Ising model on the compressed body-centred tetragonal lattice, with J₁, J₂, J₃, J₄, J₅ and h

The infinite compressed body-centred tetragonal lattice consists of the integer points (x, y, z) with all three coordinates even or all odd, with metric R² = 2x² + 2y² + z². Each site has a spin σ = ±1, and H = Σ J σᵢσⱼ − Σ h σᵢ, counting each pair once, with couplings labelled by symmetry class.

class | R² | example | pairs per site
1 | 4 | (0,0,0) to (0,0,2) | 1
2 | 5 | (0,0,0) to (1,1,1) | 4
3 | 8 | (0,0,0) to (2,0,0) | 2
4 | 12 | (0,0,0) to (2,0,2) | 4
5 | 13 | (0,0,0) to (1,1,3) | 4

Bound the ground-state energy per site, E₀, for (J₁, J₂, J₃, J₄, J₅, h) = (4, 3, −2, 3, 4, 4), (6, −5, −1, −2, 3, 1), (3, 2, 1, 1, 1, 40), (20, 17, 6, 4, 2, 195), (10, −1, 5, 2, 2, 37) and (8, 8, 9, 7, 9, 98).

With spatial averages M = ⟨σ⟩ and C = ⟨σᵢσⱼ⟩, the energy per site is E = J₁C₁ + 4J₂C₂ + 2J₃C₃ + 4J₄C₄ + 4J₅C₅ − hM. An inequality that holds in every state of a small cluster can be averaged over all the cluster's symmetry images. That makes it a linear constraint on these moments in any configuration, periodic or not. Below, a, b, c, … are the values on a cluster's sites, in order, and brackets give the classes of their pairs. Each step adds a constraint that the last optimum violates, and minimizes E again. The steps were picked from a wider search, with the final certificate known.

For (4, 3, −2, 3, 4, 4), E = −4M + 4C₁ + 12C₂ − 4C₃ + 12C₄ + 16C₅. Term by term, E ≥ −52 at the moments (M, C₁, C₂, C₃, C₄, C₅) = (1, −1, −1, 1, −1, −1).
On the pair a (0,0,0), b (1,1,3) [in class 5], L₁ = ⟨(1−a)(1−b)⟩ = 1 − 2M + C₅ ≥ 0. It was −2 at the last optimum; now linear programming gives E ≥ −48 at (0, −1, −1, 1, −1, −1).
On the triangle a (0,0,−2), b (2,0,0), c (1,1,1) [bc in class 2; ab in 4; ac in 5], ⟨(a+b+c)²⟩ = 3 + 2C₂ + 2C₄ + 2C₅ ≥ 1, as the sum is odd, so L₂ = 1 + C₂ + C₄ + C₅ ≥ 0. It was −2; now E ≥ −24 at (0, −1, −1, 1, 1, −1).
On (0,0,0), (2,0,0), (0,0,2) [ac in 1; ab in 3; bc in 4], (a−b+c)² ≥ 1 gives L₃ = 1 + C₁ − C₃ − C₄ ≥ 0. It was −2, but (0, −1, 1, 1, −1, −1) still reaches −24.
On (0,0,0), (1,1,1), (2,0,2) [ab, bc in 2; ac in 4], (a−b+c)² ≥ 1 gives L₄ = 1 − 2C₂ + C₄ ≥ 0. It was −2; now E ≥ −22 at (1/2, −1, 0, 1, −1, 0).
On (0,0,0), (2,0,2) [in class 4], L₅ = ⟨(1−a)(1−b)⟩ = 1 − 2M + C₄ ≥ 0. It was −1; now E ≥ −108/5 at (1/5, −1, 1/5, 3/5, −3/5, −3/5).
The certificate is E + 108/5 = (8/5)L₁ + (72/5)L₂ + 4L₃ + (6/5)L₄ + (2/5)L₅, in which no term is negative. From above, a search of periodic cells suggests σ = −1 only where z ≡ 0, 1 mod 5 (5-site cell). Per cell 4 of 5, 8 of 20, 0 of 10, 16 of 20 and 16 of 20 pairs are antiparallel, and the moments are (1/5, −3/5, 1/5, 1, −3/5, −3/5), so E₀ = −108/5.
Relative to the ordering energy (a uniformly random configuration’s energy minus this one’s), 108/5, the gap went 141%, 122%, 11%, 11%, 1.9%, 0, and dropping one constraint reopens it to 4.9% (L₁), 122% (L₂), 11% (L₃), 11% (L₄) or 1.9% (L₅). The simpler choice of σ = −1 only where z ≡ 0, 1 mod 4 (4-site cell) has moments (0, −1, 0, 1, −1, 0), so the certificate's nonzero term is L₁ = 1, and it lies (8/5)·1 = 8/5 above the lower bound.

For (6, −5, −1, −2, 3, 1), E = −M + 6C₁ − 20C₂ − 2C₃ − 8C₄ + 12C₅. With L₁ to L₅, E ≥ −44 at (0, −1, 1, −1, 1, −1).
On the sites of L₂, (a−b+c)² ≥ 1 gives L₆ = 1 − C₂ − C₄ + C₅ ≥ 0. It was −2; now E ≥ −68/3 at (0, −1, 1/3, 1/3, −1/3, −1).
On (0,0,0), (1,1,1), (0,0,2) [ac in 1; ab, bc in 2], (a−b+c)² ≥ 1 gives L₇ = 1 + C₁ − 2C₂ ≥ 0. It was −2/3; now E ≥ −20 at (0, −1/3, 1/3, 1, −1/3, −1).
The certificate is E + 20 = (1/2)L₁ + 2L₃ + 2L₄ + 8L₆ + 4L₇ + (7/2)(1 + C₅). Take σ = −1 only where z ≡ 0, 1, 2 mod 6 (6-site cell). Per cell 4 of 6, 8 of 24, 0 of 12, 16 of 24 and 24 of 24 pairs are antiparallel, which matches the optimum, so E₀ = −20.
Relative to the ordering energy, 20, the gap went 120%, 13%, 0, and dropping one constraint reopens it to 1.7% (L₁), 80% (L₆) or 13% (L₇). Dropping just L₃ or L₄ costs nothing. For general couplings the multipliers are h/2 on L₁, −2J₃ on L₃, (4J₄ − 2J₁ − 4J₂ − 6J₃)/3 on L₄, (−2J₁ − 4J₂ − 8J₄)/3 on L₆, J₁ + 2J₃ on L₇ and (4J₁ + 8J₂ + 16J₄ + 24J₅ − 3h)/6 on (1 + C₅). Varying h alone, the proof holds for 0 ≤ h ≤ 8. Above 8 the structure is beaten by σ = +1 everywhere, with moments (1, 1, 1, 1, 1, 1).

For (3, 2, 1, 1, 1, 40), E = −40M + 3C₁ + 8C₂ + 2C₃ + 4C₄ + 4C₅. With L₁ to L₇, E ≥ −45 at (1, −1, −1, −1, 1, 1).
On (0,0,0), (1,1,1) [in class 2], L₈ = ⟨(1−a)(1−b)⟩ = 1 − 2M + C₂ ≥ 0. It was −2; now E ≥ −25 at (1/2, −1, 0, −1, 0, 0).
On (0,0,0), (0,0,2) [in class 1], L₉ = ⟨(1−a)(1−b)⟩ = 1 − 2M + C₁ ≥ 0. It was −1; now E ≥ −23 at (1, 1, 1, −1, 1, 1).
On (0,0,0), (2,0,0) [in class 3], L₁₀ = ⟨(1−a)(1−b)⟩ = 1 − 2M + C₃ ≥ 0. It was −2; now E ≥ −61/3 at (1/3, −1/3, −1/3, −1/3, −1/3, −1/3).
On the tetrahedron a (1,−1,−1), b (0,0,0), c (1,1,1), d (2,0,2) [ab, bc, cd in 2; ac, bd in 4; ad in 5], ⟨(a+b+c+d−1)²⟩ = 5 − 8M + 6C₂ + 4C₄ + 2C₅ ≥ 1, so L₁₁ = 2 − 4M + 3C₂ + 2C₄ + C₅ ≥ 0. It was −4/3; now E ≥ −20 at (1/2, 0, 0, 0, 0, 0).
On a (1,1,−1), b (0,0,0), c (2,0,0), d (0,0,2), e (2,0,2) [bd, ce in 1; ab, ac in 2; bc, de in 3; be, cd in 4; ad, ae in 5], ⟨(a+b+c+d+e−2)²⟩ = 9 − 20M + 4C₁ + 4C₂ + 4C₃ + 4C₄ + 4C₅ ≥ 1, so L₁₂ = 2 − 5M + C₁ + C₂ + C₃ + C₄ + C₅ ≥ 0. It was −1/2; now E ≥ −99/5 at (3/5, 1/5, 1/5, 1/5, 1/5, 1/5).
On a (1,−1,−1), b (1,1,−1), c (0,0,0), d (2,0,0), e (1,−1,1), f (1,1,1), g (0,0,2), k (2,0,2) [ae, bf, cg, dk in 1; ac, ad, bc, bd, ce, cf, de, df, eg, ek, fg, fk in 2; ab, cd, ef, gk in 3; af, be, ck, dg in 4; ag, ak, bg, bk in 5], ⟨(a+b+c+d+e+f+g+k−5)²⟩ = 33 − 80M + 8C₁ + 24C₂ + 8C₃ + 8C₄ + 8C₅ ≥ 1, so L₁₃ = 4 − 10M + C₁ + 3C₂ + C₃ + C₄ + C₅ ≥ 0. It was −3/5; now E ≥ −39/2 at (3/4, 1/2, 1/2, 1/2, 1/2, 1/2).
The certificate is E + 39/2 = (7/2)L₁ + (7/2)L₅ + (13/2)L₈ + (5/2)L₉ + (3/2)L₁₀ + (1/2)L₁₃. Take σ = −1 only where 2x + 2y + z ≡ 0 mod 8 (8-site cell). Per cell 2 of 8, 8 of 32, 4 of 16, 8 of 32 and 8 of 32 pairs are antiparallel, which matches the optimum, so E₀ = −39/2.
Relative to the ordering energy, 39/2, the gap went 131%, 28%, 18%, 4.3%, 2.6%, 1.5%, 0, and dropping one constraint reopens it to 6.0% (L₁), 6.0% (L₅), 11% (L₈), 4.3% (L₉), 7.7% (L₁₀) or 1.5% (L₁₃). As M = 3/4 − (1/4)L₁ − (1/4)L₅ − (3/4)L₈ − (1/4)L₉ − (1/4)L₁₀ + (1/4)L₁₃, any configuration within ε of E₀ has 3/4 − (1/6)ε ≤ M ≤ 3/4 + (1/2)ε.

For (20, 17, 6, 4, 2, 195), E = −195M + 20C₁ + 68C₂ + 12C₃ + 16C₄ + 8C₅. With L₁ to L₁₃, E ≥ −92 at (0, −1, −1, −1, 0, 1).
On (0,0,0), (2,0,0), (1,1,1) [ac, bc in 2; ab in 3], (a+b+c)² ≥ 1 gives L₁₄ = 1 + 2C₂ + C₃ ≥ 0. It was −2; now E ≥ −642/7 at (2/7, −3/7, −3/7, −1/7, −2/7, 1).
On a (1,1,−1), b (0,0,0), c (2,0,0), d (1,−1,1), e (1,1,1), f (0,0,2), g (2,0,2) [ae, bf, cg in 1; ab, ac, bd, be, cd, ce, df, dg, ef, eg in 2; bc, de, fg in 3; ad, bg, cf in 4; af, ag in 5], ⟨(a+b+c+d+e+f+g−4)²⟩ = 23 − 56M + 6C₁ + 20C₂ + 6C₃ + 6C₄ + 4C₅ ≥ 1, so L₁₅ = 11 − 28M + 3C₁ + 10C₂ + 3C₃ + 3C₄ + 2C₅ ≥ 0. It was −13/7; now E ≥ −86 at (2/3, 1/3, 1/3, 1/3, 1/3, 2/3).
The certificate is E + 86 = (9/2)L₅ + 30L₈ + (17/2)L₉ + (1/2)L₁₀ + L₁₃ + (7/2)L₁₅. Take σ = −1 only where 3x + 3y + 2z ≡ 0 mod 12 (6-site cell). Per cell 2 of 6, 8 of 24, 4 of 12, 8 of 24 and 4 of 24 pairs are antiparallel, which matches the optimum, so E₀ = −86.
Relative to the ordering energy, 86, the gap went 7.0%, 6.6%, 0, and dropping one constraint reopens it to 3.5% (L₅), 14% (L₈), 4.9% (L₉), 0.29% (L₁₀), 0.17% (L₁₃) or 6.6% (L₁₅). For general couplings the multipliers are (16J₄ + h − 2J₁ − 8J₂ − 4J₃ − 16J₅)/6 on L₅, (2h − 4J₁ − 4J₂ − 8J₃ − 16J₄ − 20J₅)/3 on L₈, (4J₁ − 8J₂ − 4J₃ − 8J₄ − 16J₅ + h)/6 on L₉, (8J₃ + h − 2J₁ − 8J₂ − 8J₄ − 16J₅)/6 on L₁₀, (20J₅ + h − 2J₁ − 8J₂ − 4J₃ − 8J₄)/3 on L₁₃ and (2J₁ + 8J₂ + 4J₃ + 8J₄ − 8J₅ − h)/6 on L₁₅. Varying h alone, the proof holds for 192 ≤ h ≤ 216. Below 192 the structure is beaten by σ = −1 only where z ≡ 0 mod 4 (4-site cell), with moments (1/2, 0, 0, 1, 0, 0). Above 216 it is beaten by σ = −1 only where 2x + 2y + z ≡ 0 mod 8 (8-site cell), with moments (3/4, 1/2, 1/2, 1/2, 1/2, 1/2).

For (10, −1, 5, 2, 2, 37), E = −37M + 10C₁ − 4C₂ + 10C₃ + 8C₄ + 8C₅. With L₁ to L₁₅, E ≥ −23 at (0, −1/4, 3/8, −1, −1/4, −7/8).
On the octahedron a (0,0,0), b (2,0,0), c (1,−1,1), d (1,1,1), e (0,0,2), f (2,0,2) [ae, bf in 1; ac, ad, bc, bd, ce, cf, de, df in 2; ab, cd, ef in 3; af, be in 4], ⟨(a+b−c−d+e+f−1)²⟩ = 7 − 4M + 4C₁ − 16C₂ + 6C₃ + 4C₄ ≥ 1, so L₁₆ = 3 − 2M + 2C₁ − 8C₂ + 3C₃ + 2C₄ ≥ 0. It was −4; now E ≥ −19 at (1/7, −5/7, 1/7, −1/7, 1/7, −5/7).
On a (0,0,0), b (2,0,0), c (0,0,2), d (1,−1,3), e (1,1,3) [ac in 1; cd, ce in 2; ab, de in 3; bc in 4; ad, ae, bd, be in 5], ⟨(a+b+c+d+e−2)²⟩ = 9 − 20M + 2C₁ + 4C₂ + 4C₃ + 2C₄ + 8C₅ ≥ 1, so L₁₇ = 4 − 10M + C₁ + 2C₂ + 2C₃ + C₄ + 4C₅ ≥ 0. It was −6/7; now E ≥ −92/5 at (0, −1, 0, −1/5, −1/5, −3/5).
On a (0,0,−2), b (2,0,−2), c (0,0,0), d (2,0,0), e (1,−1,1), f (1,1,1), add these lines, whose means follow the arrows:
  −3(c + d + e + f) − 5(a + b) → −22M
  2(ac + bd) → 4C₁
  ce + cf + de + df → 4C₂
  3ab + cd + ef → 5C₃
  2(ad + bc) → 4C₄
  2(ae + af + be + bf) → 8C₅
Over 2⁶ states the least sum is −9, so L₁₈ = 9 − 22M + 4C₁ + 4C₂ + 5C₃ + 4C₄ + 8C₅ ≥ 0. It was −8/5; now E ≥ −18 at (6/13, −1/13, 4/13, 3/13, −1/13, −1/13).
The certificate is E + 18 = 2L₉ + 4L₁₂ + (5/4)L₁₆ + (1/2)L₁₇ + (1/4)L₁₈. Take σ = −1 only where 5x + 5y + 2z ≡ 0, 2, 8 mod 20 (10-site cell). Per cell 6 of 10, 16 of 40, 12 of 20, 16 of 40 and 20 of 40 pairs are antiparallel, and the moments are (2/5, −1/5, 1/5, −1/5, 1/5, 0), so E₀ = −18.
Relative to the ordering energy, 18, the gap went 28%, 5.6%, 2.2%, 0, and dropping one constraint reopens it to 4.4% (L₉), 6.0% (L₁₂), 20% (L₁₆), 0.56% (L₁₇) or 2.2% (L₁₈). The simpler choice of σ = −1 only at (0,0,0), with periods (1,1,1), (−1,−1,3), (−2,2,2) (4-site cell) has moments (1/2, 0, 1/4, 0, 0, 1/4), so the certificate's nonzero terms are L₁₇ = 1/2 and L₁₈ = 1, and it lies (1/2)·(1/2) + (1/4)·1 = 1/2 above the lower bound.

For (8, 8, 9, 7, 9, 98), E = −98M + 8C₁ + 32C₂ + 18C₃ + 28C₄ + 36C₅. With L₁ to L₁₈, E ≥ −946/19 at (2/19, 13/19, 1/19, −15/19, −13/19, −7/19).
On a (0,0,−2), b (2,0,−2), c (0,0,0), d (2,0,0), e (1,−1,1), f (1,1,1), g (1,−1,3), k (1,1,3), add:
  −3(a + b + g + k) − 4(c + d + e + f) → −28M
  2(ce + cf + de + df) → 8C₂
  2(cd + ef) + ab + gk → 6C₃
  2(ad + bc + ek + fg) → 8C₄
  2(ae + af + be + bf + cg + ck + dg + dk) → 16C₅
Over 2⁸ states the least sum is −14, so L₁₉ = 7 − 14M + 4C₂ + 3C₃ + 4C₄ + 8C₅ ≥ 0. It was −44/19; now E ≥ −228/5 at (1/5, 1/5, 0, −3/5, −3/5, 0).
On the sites of L₁₃, ⟨(a+b+c+d+e+f+g+k−3)²⟩ = 17 − 48M + 8C₁ + 24C₂ + 8C₃ + 8C₄ + 8C₅ ≥ 1, so L₂₀ = 2 − 6M + C₁ + 3C₂ + C₃ + C₄ + C₅ ≥ 0. It was −1/5; now E ≥ −1298/29 at (5/29, 0, 3/58, −9/29, −19/29, −9/58).
On a (0,0,−2), b (2,0,−2), c (1,−1,−1), d (1,1,−1), e (0,0,0), f (2,0,0), g (1,−1,1), k (1,1,1), l (0,0,2), m (2,0,2), add:
  −6(a + b + e + f + l + m) − 7(c + d + g + k) → −64M
  2(ae + bf + cg + dk + el + fm) → 12C₁
  2(ce + cf + de + df + eg + ek + fg + fk) + ac + ad + bc + bd + gl + gm + kl + km → 24C₂
  4(ab + lm) + 3(cd + gk) + 2ef → 16C₃
  2(af + be + ck + dg + em + fl) → 12C₄
  3(ag + ak + bg + bk + cl + cm + dl + dm) → 24C₅
Over 2¹⁰ states the least sum is −24, so L₂₁ = 6 − 16M + 3C₁ + 6C₂ + 4C₃ + 3C₄ + 6C₅ ≥ 0. It was −17/29; now E ≥ −87/2 at (1/4, 1/2, 0, −1/2, −1/2, 0).
The certificate is E + 87/2 = (33/5)L₅ + (3/5)L₁₀ + (21/10)L₁₁ + (23/10)L₁₉ + (1/2)L₂₀ + (5/2)L₂₁. Take σ = −1 only at (0,0,0), (0,0,2), (1,1,3), with periods (0,0,4), (2,2,2), (2,−2,2) (8-site cell). Per cell 2 of 8, 16 of 32, 12 of 16, 24 of 32 and 16 of 32 pairs are antiparallel, which matches the optimum, so E₀ = −87/2.
Relative to the ordering energy, 87/2, the gap went 14%, 4.8%, 2.9%, 0, and dropping one constraint reopens it to 3.8% (L₅), 0.41% (L₁₀), 2.0% (L₁₁), 14% (L₁₉), 0.23% (L₂₀) or 2.9% (L₂₁). As C₄ = −1/2 + (2/5)L₅ + (2/5)L₁₀ + (9/10)L₁₁ − (3/10)L₁₉ − (3/2)L₂₀ + (1/2)L₂₁, any configuration within ε of E₀ has −1/2 − 3ε ≤ C₄ ≤ −1/2 + (2/3)ε.

The searches whose results were kept took 2 s.